Building Bazley's bound for ¹Σg⁺, ³Σu⁺, ¹Σu⁺ and ³Σg⁺ in Li₂⁴⁺ at R = 3 bohr

Two electrons move in the continuum around fixed nuclei: Li(1) and Li(2) are a distance R apart, where R = 3. In atomic units Ĥ = h₁ + h₂ + 1/r₁₂, with h = −∇²/2 − 3/r_Li(1) − 3/r_Li(2). Energies omit the nuclear repulsion, 9/3 = 3. The point group is D∞h, of whose rotations about the z axis only multiples of 45° are used to sort the states. In each of the sectors ¹Σg⁺ (totally symmetric), ³Σu⁺ (transforming like z), ¹Σu⁺ and ³Σg⁺, the levels are E₀ ≤ E₁ ≤ …, with each multiplet counted once. Which configurations carry the lower bound on E₀?

Bounds are rounded outwards (lower ones down, upper ones up), and M's diagonal is rounded up with a margin. Gaps and percentages come from the printed numbers.

The states of h below −1.17 are counted by the eigenvalues above 1 of its Birman–Schwinger kernel. Expanding that in 1300 Sturmians, with a bound on the rest, shows that eigenvalue number 18 is at most 0.956, so there are only 17: 4×σg + 3×σu + 3×πu + πg + δg. Gaussian orbitals |i⟩ approximate those, and 3×σg + πg + 2×σu + 2×πu more, marked °, allow for correlation. Bounds on their residuals prove h ≥ Σ eᵢ|i⟩⟨i| − 1.17(1 − P), where P projects on all 28. These are the main ones used below, with their radius about the centre of charge and their e:

orbital | √⟨r²⟩ | e
1σg | 1.59 | −5.512
1σu | 1.59 | −5.497
2σg | 1.39 | −2.576
3σg | 2.7 | −1.912
2σu | 2.9 | −1.856
3σu | 2.1 | −1.599
4σg | 3.2 | −1.336
5σg° | 2.6 | −0.921
4σu° | 2.6 | −0.778
5σu° | 2.2 | −0.608
6σg° | 2.6 | −0.468
7σg° | 1.7 | 0.057

Without repulsion a configuration has its bare energy, the sum of its e. A state with an electron outside P is only known to lie above −5.512 − 1.17 = −6.682, a ceiling on every bound from these orbitals. Bazley's projection restores part of the repulsion: by Cauchy–Schwarz, 1/r₁₂ is at least the operator that is (Q r₁₂ Q)⁻¹ on a set Q of configurations and 0 elsewhere, so that replacement lowers every level. A bound is set either by an eigenvalue of the matrix inside Q or by something left outside. Q starts from the lowest configuration. Each later step adds the lowest one outside if that holds the bound down, and otherwise the one that gains most at that step. The first few give a certificate: with their bare energies D on a diagonal and a rounded matrix M ≥ Q r₁₂ Q, completing squares in D + M⁻¹ − x leaves as many negative ones as there are eigenvalues below x. That is done with the exact M⁻¹ and shown rounded, without terms under 0.0005, and rounding M and x can leave it a little below the table's row for the same configurations. The conclusions use each table's last row, and not these short certificates.

¹Σg⁺ has 7·8/2 (σg⊗σg) + 5·6/2 (σu⊗σu) + 5·6/2 (πu⊗πu) + 2·3/2 (πg⊗πg) + 1·2/2 (δg⊗δg) = 62 configurations. From above, 64 correlated Gaussians give −10.6697, which leaves 0.3543 to recover from bare (1σg)².

added to Q | its bare energy | bound set by | E₀ ≥ | recovered
(1σg)² | −5.512 − 5.512 = −11.024 | (1σu)² | −10.994 | 8.5%
(1σu)² | −5.497 − 5.497 = −10.994 | Q's matrix | −10.680 | 97.1%
1σg 2σg | −5.512 − 2.576 = −8.088 | Q's matrix | −10.678 | 97.7%
1σg 3σg | −5.512 − 1.912 = −7.424 | Q's matrix | −10.677 | 97.9%
1σg 5σg° | −5.512 − 0.921 = −6.433 | Q's matrix | −10.676 | 98.2%
1σu 3σu | −5.497 − 1.599 = −7.096 | Q's matrix | −10.675 | 98.5%
1σu 4σu° | −5.497 − 0.778 = −6.275 | Q's matrix | −10.674 | 98.8%
all 62 |  | Q's matrix | −10.673 | 99.1%

For the first three, with x = −10.679:

rows of M | rows of M⁻¹, to four decimals | diagonal of D + M⁻¹ − x
1.882  −1.153  0.058 | 0.8529  0.5270  0.0435 | 0.5079
−1.153  1.887  −0.254 | 0.5270  0.8651  0.0975 | 0.5501
0.058  −0.254  1.940 | 0.0435  0.0975  0.5269 | 3.1179

The quadratic form is about 3.118(v₃ + 0.014v₁ + 0.031v₂)² + 0.547(v₂ + 0.961v₁)² + 0.0022v₁². Outside Q nothing is below 1σg 3σg at −7.424, so E₀ ≥ −10.679, against the table's −10.678. Ignoring everything outside Q, (1σg)² alone, with its own ⟨r₁₂⟩, would give the false −11.024 + 1/1.881 ≈ −10.492. Using only M's diagonal would give −10.493, which is 0.1767 above the upper bound.

³Σu⁺ has 7·5 (σg⊗σu) + 5·2 (πu⊗πg) = 45 configurations. From above, 64 correlated Gaussians give −10.6695, which leaves 0.3395 to recover from bare 1σg 1σu.

added to Q | its bare energy | bound set by | E₀ ≥ | recovered
1σg 1σu | −5.512 − 5.497 = −11.009 | Q's matrix | −10.680 | 96.9%
1σu 2σg | −5.497 − 2.576 = −8.073 | Q's matrix | −10.678 | 97.5%
1σu 3σg | −5.497 − 1.912 = −7.409 | Q's matrix | −10.677 | 97.8%
1σg 4σu° | −5.512 − 0.778 = −6.290 | Q's matrix | −10.675 | 98.4%
1σg 3σu | −5.512 − 1.599 = −7.111 | Q's matrix | −10.675 | 98.4%
1σg 2σu | −5.512 − 1.856 = −7.368 | Q's matrix | −10.674 | 98.7%
1σu 5σg° | −5.497 − 0.921 = −6.418 | Q's matrix | −10.673 | 99.0%
all 45 |  | Q's matrix | −10.673 | 99.0%

For the first three, with x = −10.679:

rows of M | rows of M⁻¹, to four decimals | diagonal of D + M⁻¹ − x
3.05  −0.22  −0.18 | 0.3318  0.0372  0.0215 | 0.0018
−0.22  2.01  −0.08 | 0.0372  0.5022  0.0161 | 3.1082
−0.18  −0.08  2.91 | 0.0215  0.0161  0.3454 | 3.6154

The quadratic form is about 3.615(v₃ + 0.006v₁ + 0.004v₂)² + 3.108(v₂ + 0.012v₁)² + 0.0013v₁². Outside Q nothing is below 1σg 2σu at −7.368, so E₀ ≥ −10.679, against the table's −10.677.

¹Σu⁺ has 7·5 (σg⊗σu) + 5·2 (πu⊗πg) = 45 configurations. From above, 128 correlated Gaussians give −9.2920, which leaves 1.7170 to recover from bare 1σg 1σu.

added to Q | its bare energy | bound set by | E₀ ≥ | recovered
1σg 1σu | −5.512 − 5.497 = −11.009 | Q's matrix | −9.641 | 79.7%
1σu 2σg | −5.497 − 2.576 = −8.073 | Q's matrix | −9.627 | 80.5%
1σg 5σu° | −5.512 − 0.608 = −6.120 | Q's matrix | −9.614 | 81.2%
1σg 3σu | −5.512 − 1.599 = −7.111 | Q's matrix | −9.599 | 82.1%
1σu 7σg° | −5.497 + 0.057 = −5.440 | Q's matrix | −9.574 | 83.6%
1σg 2σu | −5.512 − 1.856 = −7.368 | Q's matrix | −9.564 | 84.2%
1σu 3σg | −5.497 − 1.912 = −7.409 | Q's matrix | −9.548 | 85.1%
all 45 |  | Q's matrix | −9.445 | 91.1%

For the first three, with x = −9.616:

rows of M | rows of M⁻¹, to four decimals | diagonal of D + M⁻¹ − x
0.732  −0.140  −0.126 | 1.4009  0.1074  0.0827 | 0.0079
−0.140  1.937  −0.143 | 0.1074  0.5269  0.0383 | 2.0699
−0.126  −0.143  2.319 | 0.0827  0.0383  0.4381 | 3.9341

The quadratic form is about 3.934(v₃ + 0.021v₁ + 0.010v₂)² + 2.069(v₂ + 0.051v₁)² + 0.0007v₁². Outside Q nothing is below 1σu 3σg at −7.409, so E₀ ≥ −9.616, against the table's −9.614.

³Σg⁺ has 7·6/2 (σg⊗σg) + 5·4/2 (σu⊗σu) + 5·4/2 (πu⊗πu) + 2·1/2 (πg⊗πg) = 42 configurations. From above, 256 correlated Gaussians give −7.5373, which leaves 0.5507 to recover from bare 1σg 2σg.

added to Q | its bare energy | bound set by | E₀ ≥ | recovered
1σg 2σg | −5.512 − 2.576 = −8.088 | Q's matrix | −7.585 | 91.3%
1σu 3σu | −5.497 − 1.599 = −7.096 | Q's matrix | −7.570 | 94.1%
1σg 4σg | −5.512 − 1.336 = −6.848 | Q's matrix | −7.566 | 94.8%
1σu 5σu° | −5.497 − 0.608 = −6.105 | Q's matrix | −7.563 | 95.3%
1σg 6σg° | −5.512 − 0.468 = −5.980 | Q's matrix | −7.560 | 95.9%
2σg 3σg | −2.576 − 1.912 = −4.488 | Q's matrix | −7.558 | 96.2%
2σg 5σg° | −2.576 − 0.921 = −3.497 | Q's matrix | −7.556 | 96.6%
all 42 |  | Q's matrix | −7.545 | 98.6%

For the first three, with x = −7.567:

rows of M | rows of M⁻¹, to four decimals | diagonal of D + M⁻¹ − x
1.988  −0.512  −0.303 | 0.5379  0.1116  0.0399 | 0.0169
−0.512  2.370  0.270 | 0.1116  0.4491  −0.0263 | 0.9201
−0.303  0.270  3.325 | 0.0399  −0.0263  0.3065 | 1.0255

The quadratic form is about 1.026(v₃ + 0.039v₁ − 0.026v₂)² + 0.919(v₂ + 0.123v₁)² + 0.0015v₁². Outside Q nothing is below 1σg 3σg at −7.424, so E₀ ≥ −7.567, against the table's −7.566.

Taking out of the full Q every configuration with an orbital of one symmetry lowers the bounds by:

orbitals | ¹Σg⁺ | ³Σu⁺ | ¹Σu⁺ | ³Σg⁺
σg | 0.351 (to bare (1σg)²) | 0.336 (to bare 1σg 1σu) | 1.564 (to bare 1σg 1σu) | 0.543 (to bare 1σg 2σg)
σu | 0.321 (to bare (1σu)²) | 0.336 (to bare 1σg 1σu) | 1.564 (to bare 1σg 1σu) | 0.022
πu | under 0.001 | under 0.001 | 0.032 | 0.003
πg | under 0.001 | under 0.001 | 0.032 | under 0.001
δg | under 0.001 | unused | unused | unused

The full bounds took 22 s. In the vector that attains each (uncertified), the slack comes from the projected repulsion and from replacing h by e. Those two parts reach from the unrounded bound up to that vector's own true energy, and so need not add up to the gap to the Gaussians' upper bound. That gap is also given relative to the ionization energy (the ion's ground energy, from a separate trial function, less this level's upper bound: −5.511 + 10.669 = 5.158 for ¹Σg⁺, −5.511 + 10.669 = 5.158 for ³Σu⁺, −5.511 + 9.292 = 3.781 for ¹Σu⁺, −5.511 + 7.537 = 2.026 for ³Σg⁺).

sector | leading weights | true − projected repulsion | ⟨h₁ + h₂⟩ − bare | gap
¹Σg⁺ | (1σg)² 0.514, (1σu)² 0.485, 1σg 2σg 0.00011 | 0.3365 − 0.3363 = 0.0002 | 0.0025 | 0.0033 (0.064%)
³Σu⁺ | 1σg 1σu 0.999, 1σu 2σg 0.00011 | 0.3362 − 0.3361 = 0.0001 | 0.0025 | 0.0035 (0.068%)
¹Σu⁺ | 1σg 1σu 0.979, 1σu 2σg 0.0064 | 1.6398 − 1.4812 = 0.1586 | 0.0159 | 0.1530 (4.0%)
³Σg⁺ | 1σg 2σg 0.971, 1σu 3σu 0.020, 1σg 4σg 0.0034 | 0.5169 − 0.5123 = 0.0046 | 0.0048 | 0.0077 (0.38%)